Classical Heisenberg spins on the trellis lattice, with J₁, J₂, J₂′, J₄ and J₅

The infinite trellis lattice has sites (0,0), (0,1), repeated with periods (2,0) and (1,2), with metric R² = x² + 3y². Each site has a classical unit vector S in three dimensions, and H = Σ J Sᵢ·Sⱼ, counting each pair once, with couplings labelled by symmetry class.

class | R² | example | pairs per site
1 | 3 | (0,0) to (0,1) | 1/2
2 | 4 | (1,−1) to (0,0) | 1
2′ | 4 | (0,0) to (2,0) | 1
4 | 12 | (3,−1) to (0,0) | 1
5 | 13 | (0,0) to (1,2) | 2

Bound the ground-state energy per site, E₀, for (J₁, J₂, J₂′, J₄, J₅) = (10, 2, −8, −3, 5), (−12, 8, 7, 4, −3), (−20, 4, 8, 1, 6) and (12, 6, 4, −1, 6).

Decimal bounds are rounded outwards (lower ones down, upper ones up). Gaps come from the printed bounds.

The Luttinger–Tisza method relaxes |S| = 1 on every site to ⟨|S|²⟩ = 1 on average. The energy is then a quadratic form in Fourier modes, so E₀ ≥ min λ(k), where λ is the lowest eigenvalue of Λ = ½ Σ J e^(ik·r), summed over the separations r from one sublattice to another. Here k·r = ux + vy, and the sublattices are those of (0,0) and (0,1). The nonzero upper entries are
Λ₁₁ = Λ₂₂ = J₂′ cos 2u + 2J₅ cos u cos 2v
Λ₁₂ = (1/2)J₁ e^(iv) + (1/2)J₂(e^(i(u−v)) + e^(i(−u−v))) + (1/2)J₄(e^(i(3u−v)) + e^(i(−3u−v)))

Symmetric points of the zone, with some exact eigenvalues, are:
k₁ = (0°, 0°): (2J₂′ + 4J₅ − J₁ − 2J₂ − 2J₄)/2, (J₁ + 2J₂ + 2J₂′ + 2J₄ + 4J₅)/2
k₂ = (0°, 90°): (J₁ − 2J₂ + 2J₂′ − 2J₄ − 4J₅)/2, (2J₂ + 2J₂′ + 2J₄ − J₁ − 4J₅)/2
k₃ = (90°, 45°): (−J₁ − 2J₂′)/2, (J₁ − 2J₂′)/2

For (10, 2, −8, −3, 5), in terms of each class's mean C = ⟨Sᵢ·Sⱼ⟩, the energy per site is E = 5C₁ + 2C₂ − 8C₂′ − 3C₄ + 10C₅ ≥ −28. A squared sum of the spins a, b, c, … of a cluster is never negative, and averaging it over the cluster's symmetry images constrains these means. Brackets give the classes of its pairs. Elaborate squares can do better than simple ones, but are listed only where they match the best bound from λ.
On the triangle a (0,0), b (0,1), c (1,2) [ab in class 1; bc in 2; ac in 5], ⟨|2a + b + c|²⟩ = 6 + 4C₁ + 2C₂ + 4C₅, so L₁ = 3 + 2C₁ + C₂ + 2C₅ ≥ 0. So E + 24 = 2L₁ + (1 + C₁) + 8(1 − C₂′) + 3(1 − C₄) + 6(1 + C₅) ≥ 0.
In floating point, λ = −2, −24, 3 at the symmetric points. The least found is −24, at k₂.
Collinear spins at azimuth k·r + φ on the site at r (one φ for each sublattice), with k = (0°, 90°), φ = (0°, 90°), all at polar angle 90° (as whenever none is given), have C = (−1, 1, 1, 1, −1) and E = −24. So E₀ = −24. Relative to the size of the upper bound, the gaps were 17% (bonds) and 0 (squares). The lower bound used only ⟨|S|²⟩ = 1, so it holds for every mode. The uniform mode has eigenvalue 6, so at magnetization M, E ≥ −24 + 30M², and a field h ≥ 60, which adds −hM, saturates the spins.

For (−12, 8, 7, 4, −3), E = −6C₁ + 8C₂ + 7C₂′ + 4C₄ − 6C₅ ≥ −31.
On the triangle a (1,−2), b (0,0), c (2,0) [bc in 2′; ab, ac in 5], L₂ = ⟨|2b + 2c − a|²⟩ = 9 + 8C₂′ − 8C₅ ≥ 0.
On the rhombus a (−1,−1), b (1,−1), c (0,0), d (2,0) [ac, bc, bd in 2; ab, cd in 2′; ad in 4], ⟨|2a + b + c + 2d|²⟩ = 10 + 10C₂ + 8C₂′ + 8C₄, so L₃ = 5 + 5C₂ + 4C₂′ + 4C₄ ≥ 0.
On a (0,0), b (0,1), c (−1,2), d (1,2) [ab in 1; bc, bd in 2; cd in 2′; ac, ad in 5], L₄ = ⟨|2b + 2c + 2d − 3a|²⟩ = 21 − 12C₁ + 16C₂ + 8C₂′ − 24C₅ ≥ 0. So E + 115/8 = (3/16)L₂ + L₃ + (3/16)L₄ + (15/4)(1 − C₁) ≥ 0.
Here λ = −5, −5, −13 at the symmetric points. The least found is −115/8, at k = (75.5°, 0°).
Coplanar spins with k = (75.5°, 0°), φ = (0°, 0°) have C = (1, 0.25038, −0.87462, −0.68835, 0.25038) and E ≤ −14.3749. So −115/8 ≤ E₀ ≤ −14.3749. The gaps were 116% (bonds) and 0.00070% (squares, at the level of rounding).

For (−20, 4, 8, 1, 6), E = −10C₁ + 4C₂ + 8C₂′ + C₄ + 12C₅ ≥ −35.
On the sites of L₃, ⟨|a + 2b + 2c + d|²⟩ = 10 + 16C₂ + 8C₂′ + 2C₄, so L₅ = 5 + 8C₂ + 4C₂′ + C₄ ≥ 0.
On the sites of L₄, L₆ = ⟨|2a − b + c + d|²⟩ = 7 − 4C₁ − 4C₂ + 2C₂′ + 8C₅ ≥ 0. So E + 21 = (5/4)L₅ + (3/2)L₆ + 4(1 − C₁) + (1/4)(1 − C₄) ≥ 0.
Here λ = 15, −19, −18 at the symmetric points. The least found is −21, at k = (60°, 90°).
Coplanar spins with k = (120°, 0°), φ = (0°, 0°) have C = (1, −1/2, −1/2, 1, −1/2) and E = −21. So E₀ = −21. The gaps were 67% (bonds) and 0 (squares).

For (12, 6, 4, −1, 6), E = 6C₁ + 6C₂ + 4C₂′ − C₄ + 12C₅ ≥ −29.
On the sites of L₄, ⟨|a + b + c + d|²⟩ = 4 + 2C₁ + 4C₂ + 2C₂′ + 4C₅, so L₇ = 2 + C₁ + 2C₂ + C₂′ + 2C₅ ≥ 0.
On the sites of L₃, ⟨|c + d − a − b|²⟩ = 4 − 6C₂ + 4C₂′ − 2C₄, so L₈ = 2 − 3C₂ + 2C₂′ − C₄ ≥ 0.
On the sites of L₄, L₉ = ⟨|2a + b + c + d|²⟩ = 7 + 4C₁ + 4C₂ + 2C₂′ + 8C₅ ≥ 0. So E + 12 = (6/7)L₇ + (2/7)L₈ + (9/7)L₉ + (5/7)(1 − C₄) ≥ 0.
Here λ = 5, −9, −10 at the symmetric points. The least found is −10.5055, at k = (57.2°, 69.7°). A grid of N steps along each reciprocal period misses at most B(2π/N)²/8, where B sums bounds on Λ's second derivatives in those phases. With B = 477/16, the grids N = 8, 64, 8192 (refined only where needed, in interval arithmetic) have the least λ = −10.3375, −10.5044, −10.50548, and so prove E₀ ≥ −12.7, −10.541, −10.5055.
Coplanar spins with k = (57.2°, 69.7°), φ = (0°, 155.1°) have C = (−0.70957, 0.04344, −0.41310, −0.07934, −0.41130) and E ≤ −10.5054. So −10.5055 ≤ E₀ ≤ −10.5054. The gaps were 176% (bonds), 14% (squares) and 0.00095% (Luttinger–Tisza, all from the grid and rounding).